Adsorption–desorption dynamics of a lattice gas with excluded distances

Each site of an infinite chain is empty (0) or holds a particle (1). There may be no pair of particles at distance 3. A configuration's weight has a factor 3 for each pair of particles at distance 1. A particle leaves at rate 1, and an empty site fills at the rate new weight/old weight. Bound the generator's gap Δ in equilibrium.

All bounds are rounded outwards (lower ones down, upper ones up). The percentage width comes from the printed bounds, as does the factor after “at least”, which is rounded down.

Minus the generator is H = Σhᵢ, where hᵢ flips site i (the dot), and is a projector times the sum g of its two rates:
context | 0 → 1 | 1 → 0 | g
000·000 000·010 010·000 010·010 | 1 | 1 | 2
000·100 000·110 001·000 011·000 | 3 | 1 | 4
001·100 | 9 | 1 | 10
Elsewhere its value is forced.
The moves connect all fillings of 4 or more sites, so only constants are invariant.

Path coupling gives Δ ≥ κ if a one-site difference between two copies always heals faster, by κ, than it spreads. It spreads to a neighbour at the difference of that neighbour's two flip rates. The worst contexts, one for each net rate:
context | healing rate | spreading rates at offsets −3,−2,−1,1,2,3 | net
000000·010001 | 2 | 1, 0, 0, 6, 0, 0 | −5
000010·000001 | 2 | 3, 0, 6, 0, 0, 0 | −7
000000·010000 | 2 | 1, 0, 0, 6, 0, 3 | −8
000010·000100 | 2 | 3, 0, 6, 0, 0, 3 | −10
001010·010100 | 2 | 9, 0, 0, 0, 0, 9 | −16
So it fails.

On 2 free sites (in parentheses) between fixed ones, the nonzero blocks of H are
000(00,01,10,11)000: [[2,−1,−1,0], [−1,4,0,−3], [−1,0,4,−3], [0,−1,−1,2]], eigenvalues 0, 2, 4, 6
000(00,10)001 (and 11 more with this spectrum): [[1,−1], [−1,1]], eigenvalues 0, 2
000(00,01,10,11)100 (and 1 more with this spectrum): [[4,−3,−1,0], [−1,4,0,−3], [−1,0,10,−9], [0,−1,−1,2]], characteristic polynomial x(x³ − 20x² + 116x − 196), eigenvalues 0, 3.04, 5.74, 11.2
000(00,01)110 (and 5 more with this spectrum): [[3,−3], [−1,1]], eigenvalues 0, 4

On 3 free sites, the slowest blocks of H are
000(000,001,010,011,100,101,110,111)000: [[3,−1,−1,0,−1,0,0,0], [−1,5,0,−3,0,−1,0,0], [−1,0,7,−3,0,0,−3,0], [0,−1,−1,5,0,0,0,−3], [−1,0,0,0,5,−1,−3,0], [0,−1,0,0,−1,11,0,−9], [0,0,−1,0,−1,0,5,−3], [0,0,0,−1,0,−1,−1,3]], characteristic polynomial x(x² − 10x + 22)(x⁵ − 34x⁴ + 430x³ − 2512x² + 6728x − 6480), eigenvalues 0, 2.20, 5 − √3, 4.67, 5.53, …
000(000,010,100,110)001 (and 1 more with this spectrum): [[2,−1,−1,0], [−1,4,0,−3], [−1,0,4,−3], [0,−1,−1,2]], eigenvalues 0, 2, 4, 6
000(000,001,100,101)010 (and 2 more with this spectrum): [[2,−1,−1,0], [−1,2,0,−1], [−1,0,2,−1], [0,−1,−1,2]], eigenvalues 0, 2 (×2), 4
000(000,100)011 (and 14 more with this spectrum): [[1,−1], [−1,1]], eigenvalues 0, 2
000(000,001,010,011)100 (and 3 more with this spectrum): [[4,−3,−1,0], [−1,4,0,−3], [−1,0,10,−9], [0,−1,−1,2]], characteristic polynomial x(x³ − 20x² + 116x − 196), eigenvalues 0, 3.04, 5.74, 11.2

The transfer matrix on 000, 001, 010, 011, 100, 101, 110, 111 is [[1,1,0,0,0,0,0,0], [0,0,1,3,0,0,0,0], [0,0,0,0,1,1,0,0], [0,0,0,0,0,0,1,3], [1,0,0,0,0,0,0,0], [0,0,1,0,0,0,0,0], [0,0,0,0,1,0,0,0], [0,0,0,0,0,0,1,0]]. From x⁸ − x⁷ − x⁶ + x⁵ − x⁴ − 3x³ − 9x² + 3x + 9 = 0 its top eigenvalue is 1.864, with left vector (1, 0.5364, 0.4039, 0.8630, 0.8644, 0.2166, 1.208, 1.389) and right (1, 0.8644, 0.4039, 0.4026, 0.5364, 0.2166, 0.2877, 0.1543). Unrounded, these give P(0000) = 0.176, P(0001) = 0.152, P(0010) = 0.0381, P(0011) = 0.114, P(0100) = 0.0381, P(0101) = 0.0154, P(0110) = 0.0437, P(0111) = 0.0703, P(1000) = 0.152, P(1010) = 0.0154, P(1100) = 0.114, P(1110) = 0.0703, which add up to 1 before rounding.

Upper bounds. A test function Σₓe^(ikx)uₓ gives Δ ≤ f/S, its Dirichlet form over its variance, per site. Below, [w] is 1 where the string w occurs and 0 elsewhere. For u = [00] at k = π/3, f sums probability × rate × |change|² over one direction of each move that contributes: 0(1→0)0 0.0535 × 1 × 3; 0(1→0)1 0.114 × 1 × 1; 1(1→0)0 0.114 × 1 × 1. S is the Fourier sum of the covariances at all distances, and both come from unrounded values. The best few distinct bounds from each length of string, with k the best multiple of π/2 or π/3 for each u:
u | mean | covariance at distance 0, 1, … | k | S | f | Δ ≤
[0] | 0.648 | 0.228, 0.0605, −0.0381 | π/3 | 1.067 | 0.3520 | 0.330
[00] | 0.480 | 0.250, 0.0974, −0.0548 | π/3 | 1.18 | 0.389 | 0.330
[01] | 0.168 | 0.140, −0.0281, −0.0127 | π/3 | 0.32239 | 0.23793 | 0.739
[000] | 0.328 | 0.221, 0.0683, −0.0133 | π/3 | 0.6966 | 0.4070 | 0.585
[001] | 0.152 | 0.129, −0.0232, −0.0232 | π/3 | 0.3272 | 0.1786 | 0.546
[0001] | 0.152 | 0.129, −0.0232, −0.0232, −0.0232 | π/3 | 0.3272 | 0.1786 | 0.546
Optimizing u on 4, 5, 6, 7, 9 sites (4, 6, 9, 18, 50 parameters, 0.07 s) gives Δ ≤ 0.280, 0.274, 0.272, 0.236, 0.234 at k = 5π/16.

Lower bounds. Let εₘ be the least nonzero level of m consecutive terms with the worst fixed boundary. Terms more than 3 apart commute, so their products are ≥ 0, and ‖h‖ ≤ 10. Squaring the block and adding its translates, as Knabe did, then gives Δ ≥ (mεₘ − 3² × 10)/(m − 3), which no length below makes positive. More flexibly, a semidefinite program makes Σᵢⱼhᵢhⱼ/(m − |i − j|) − γΣhᵢ/m + Y⊗1 − 1⊗Y ≥ 0 on the block, where Y acts on the excited states of m − 1 terms, within each class of strings that they connect. Over all translates Y cancels and only distant products are missing, so H² ≥ γH and Δ ≥ γ.
m | largest matrix | εₘ ≥ | that boundary | unknowns in Y | γ | seconds
4 | 12 | 0.9398 | 000…010 | 109 | fails (≈ −1.7) | 0.07
5 | 18 | 0.6443 | 000…100 | 341 | fails (≈ −1.5) | 0.1
6 | 27 | 0.5780 | 000…000 | 974 | fails (≈ −1.4) | 0.6
7 | 45 | 0.5475 | 000…010 | 2660 | fails (≈ −0.028) | 5
8 | 75 | 0.4979 | 000…000 | 7198 | 0.0373 | 48
9 | 125 | 0.4828 | 010…010 | – | not run | 0.09

What mattered at m = 8. Each version of that inequality is limited by a worst block state (uncertified), whose products at distance 0, 1, … add up to about the best γ, in units of its energy. With Y = 0 it has 13, 10, <1, 27, 27, <1, 10, 13% of its energy on successive terms (averaged over degenerate states), whereas Y forces equal shares.
version | % of its energy in the leading contexts | products by distance | γ
Y = 0 | 000·100: 20, 001·000: 20, 000·110: 13, 011·000: 13, the rest: 34 | 3.595, −0.568, 0.0001, −3.921, 0.033, 0.001, ≈0, ≈0 | none
no products beyond distance 3 | 000·110: 28, 011·000: 28, 000·100: 8, 001·000: 8, the rest: 28 | 3.608, −0.284, 0.035, −4.703 | none
full | 000·110: 23.6, 011·000: 23.6, 000·000: 13.0, 000·100: 8.9, the rest: 30.9 | 3.4484, −0.4130, 0.0321, −3.2355, 0.0309, 0.0045, 0.1657, 0.0043 | 0.0373

So 0.0373 ≤ Δ ≤ 0.234, a width of 84% of the upper bound. The level ε₉ exceeds Δ by a factor of at least 2.0.